Order of two Bloch levels at K in a hexagonal lattice with plane group p6mm

A particle in the infinite continuum has H = −∇² + V, with

V = 2 C₁ + 2.5 C₂
C₁ = cos 2x + cos 2y + cos(2x − 2y)
C₂ = cos 3x + cos 3y + cos(3x − 3y)

The coordinates are the phases bᵢ·r of the cell's reciprocal basis, so ∇² = ∂x² + ∂x∂y + ∂y², with energies in units of ħ²b₁²/2m. Reciprocal vectors G = (h, j) have integer entries, and |G|² = h² + hj + j².

At Bloch vectors ±k, with k = (1/3, 1/3), sector A is even under (x, y) → (−x, −x + y), and odd under (−x + y, y). Sector B is odd under (−x, −x + y) and (x, x − y). Bound their lowest levels, E_A and E_B, and Δ = E_B − E_A.

Bounds are rounded outwards (lower ones down, upper ones up), and each term in a sum's upper bound is rounded up. Percentages, and bounds on Δ for this V, come from the printed numbers.

Term by term V ≥ −(2×3 + 2.5×3) = −13.5, and subdividing the cell proves V ≥ v = −6.04.

Sector A has symmetrized waves of kinetic energy 1/3, 4/3, 7/3, …, of which six are needed.

function | kinetic energy t | mean square
f₁ = sin(2x/3 − y/3) − sin(x/3 − 2y/3) − sin(x/3 + y/3) | 1/3 | 3/2
f₂ = sin(5x/3 − 4y/3) + sin(5x/3 − y/3) − sin(4x/3 − 5y/3) − sin(4x/3 + y/3) − sin(x/3 − 5y/3) − sin(x/3 + 4y/3) | 7/3 | 3
f₃ = sin(7x/3 − 5y/3) + sin(7x/3 − 2y/3) − sin(5x/3 − 7y/3) − sin(5x/3 + 2y/3) − sin(2x/3 − 7y/3) − sin(2x/3 + 5y/3) | 13/3 | 3
f₄ = sin(8x/3 − 7y/3) + sin(8x/3 − y/3) − sin(7x/3 − 8y/3) − sin(7x/3 + y/3) − sin(x/3 − 8y/3) − sin(x/3 + 7y/3) | 19/3 | 3
f₅ = sin(10x/3 − 8y/3) + sin(10x/3 − 2y/3) − sin(8x/3 − 10y/3) − sin(8x/3 + 2y/3) − sin(2x/3 − 10y/3) − sin(2x/3 + 8y/3) | 28/3 | 3
f₆ = sin(11x/3 − 10y/3) + sin(11x/3 − y/3) − sin(10x/3 − 11y/3) − sin(10x/3 + y/3) − sin(x/3 − 11y/3) − sin(x/3 + 10y/3) | 37/3 | 3

C₁f₁ = (1/2) f₂ − (1/2) f₃ + (1/2) f₄
C₂f₁ = (1/2) f₄ − (1/2) f₅ + (1/2) f₆
Vf₁ = f₂ − f₃ + 2.25 f₄ − 1.25 f₅ + 1.25 f₆

So f₁ has energy θ = 1/3, and squared couplings (after normalization) w₂ = 1²×2 = 2, w₃ = 1²×2 = 2, w₄ = 2.25²×2 = 10.125, w₅ = 1.25²×2 = 3.125 and w₆ = 1.25²×2 = 3.125. Orthogonal to f₁, H ≥ t + v ≥ 4/3 − 6.04 = −353/75. By the Schur complement, any E below −353/75 with Σ w/(t + v − E) ≤ θ − E is a lower bound. At E = −4.81 the sum is 2/(331/300) + 2/(931/300) + 10.125/(1531/300) + 3.125/(2431/300) + 3.125/(3331/300) ≤ 1.813 + 0.645 + 1.984 + 0.386 + 0.282 = 5.110, and θ − E = 1543/300, so E_A ≥ −4.81. Temple's inequality gives nothing from f₁, since −353/75, the bound on the sector's second level, doesn't exceed θ. V averages 2.25 in f₄, so f₁ + u f₄ has energy (1/3 + 9 u + (103/6) u²)/(1 + 2 u²), and u = −0.24 gives E_A ≤ −0.75.

Sector B starts at t = 1/3, 4/3, 7/3, …, of which twelve are needed.

function | t | mean square
g₁ = cos(2x/3 − y/3) − cos(x/3 + y/3) | 1/3 | 1
g₂ = cos(5x/3 − y/3) − cos(4x/3 + y/3) | 7/3 | 1
g₃ = cos(4x/3 − 5y/3) − cos(x/3 − 5y/3) | 7/3 | 1
g₄ = cos(7x/3 − 5y/3) − cos(2x/3 + 5y/3) | 13/3 | 1
g₅ = cos(5x/3 − 7y/3) − cos(2x/3 − 7y/3) | 13/3 | 1
g₆ = cos(8x/3 − y/3) − cos(7x/3 + y/3) | 19/3 | 1
g₇ = cos(8x/3 − 7y/3) − cos(x/3 + 7y/3) | 19/3 | 1
g₈ = cos(7x/3 − 8y/3) − cos(x/3 − 8y/3) | 19/3 | 1
g₉ = cos(10x/3 − 8y/3) − cos(2x/3 + 8y/3) | 28/3 | 1
g₁₀ = cos(8x/3 − 10y/3) − cos(2x/3 − 10y/3) | 28/3 | 1
g₁₁ = cos(11x/3 − y/3) − cos(10x/3 + y/3) | 37/3 | 1
g₁₂ = cos(11x/3 − 10y/3) − cos(x/3 + 10y/3) | 37/3 | 1

C₁g₁ = −(1/2) g₂ + (1/2) g₃ − (1/2) g₄ − (1/2) g₅ + (1/2) g₆ + (1/2) g₇
C₂g₁ = −(1/2) g₆ + (1/2) g₈ − (1/2) g₉ − (1/2) g₁₀ + (1/2) g₁₁ + (1/2) g₁₂
Vg₁ = −g₂ + g₃ − g₄ − g₅ − 0.25 g₆ + g₇ + 1.25 g₈ − 1.25 g₉ − 1.25 g₁₀ + 1.25 g₁₁ + 1.25 g₁₂

Here θ = 1/3, and w₂ = 1² = 1, w₃ = 1² = 1, w₄ = 1² = 1, w₅ = 1² = 1, w₆ = 0.25² = 0.0625, w₇ = 1² = 1, w₈ = 1.25² = 1.5625, w₉ = 1.25² = 1.5625, w₁₀ = 1.25² = 1.5625, w₁₁ = 1.25² = 1.5625 and w₁₂ = 1.25² = 1.5625. E must stay below 4/3 − 6.04 = −353/75. At E = −4.71 the sum is 2/(301/300) + 2/(901/300) + 2.625/(1501/300) + 3.125/(2401/300) + 3.125/(3301/300) ≤ 1.994 + 0.666 + 0.525 + 0.391 + 0.285 = 3.861, and θ − E = 1513/300, so E_B ≥ −4.71. Temple fails, as −353/75 ≤ θ. V averages −1.25 in g₂, so g₁ + u g₂ has energy (1/3 − 2 u + (13/12) u²)/(1 + u²), and u = 0.69 gives E_B ≤ −0.35.

So far −3.96 ≤ Δ ≤ 4.46, which leaves the order open. Now let P project on a sector's n functions of least kinetic energy, listed above or not. Ritz's upper bound ignores the rest. Schur's lower bound keeps the couplings to them, but lowers V to −6.04 among them. Aronszajn's lowers W = V + 6.04 ≥ 0 to WP(PWP)⁻¹PW, and also bounds the second level, which Temple's inequality needs.

sector | n | Ritz (upper) | Schur | Aronszajn | Temple | (upper − best lower)/splitting | time
A | 1 | 0.34 | −4.80 | −4.71 | no bound | 3274% | 3 ms
A | 3 | −0.09 | −4.07 | −2.82 | no bound | 1770% | 3 ms
A | 7 | −1.25 | −2.06 | −1.90 | −4.81 | 421% | 3 ms
A | 16 | −1.633 | −1.663 | −1.661 | −1.940 | 18% | 4 ms
A | 36 | −1.65552 | −1.65572 | −1.65571 | −1.65992 | 0.12% | 6 ms
A | 81 | −1.65569138 | −1.65569139 | −1.65569140 | −1.65569155 | 6.5×10⁻⁶% | 13 ms
B | 1 | 0.34 | −4.71 | −4.71 | no bound | 3274% | 3 ms
B | 5 | −0.42 | −3.59 | −2.60 | no bound | 1413% | 4 ms
B | 12 | −0.95 | −2.07 | −1.81 | no bound | 558% | 4 ms
B | 29 | −1.445 | −1.525 | −1.516 | −4.953 | 46% | 6 ms
B | 64 | −1.5002 | −1.5017 | −1.5017 | −1.6210 | 0.97% | 12 ms
B | 142 | −1.50146180 | −1.50146277 | −1.50146276 | −1.50163860 | 0.00062% | 37 ms

Hence 0.15422862 ≤ Δ ≤ 0.15422959, and A is lower. Among all the levels at this k (uncertified), E_A is band 1 and E_B is shared by bands 2 and 3.

First-order perturbation theory gives Δ = 0, missing the splitting. Second order gives 1/3 − 2/2 − 2/4 − 10.125/6 − 3.125/9 − 3.125/12 ≈ −3.462 for A, which is provably too low, by about 1171% of |Δ|. For B it gives 1/3 − 2/2 − 2/4 − 2.625/6 − 3.125/9 − 3.125/12 ≈ −2.212, which is provably too low, by about 461% of |Δ|.

By Hellmann–Feynman, ⟨C⟩ is a level's slope in that term's amplitude. Every term has mean 0 in f₁ and g₁. The means in the converged states are uncertified.

term | mean in state A | in state B
C₁ | −0.79 | −0.79
C₂ | −0.59 | −0.58

Removing any one term leaves a proved |Δ| ≤ 0.000001.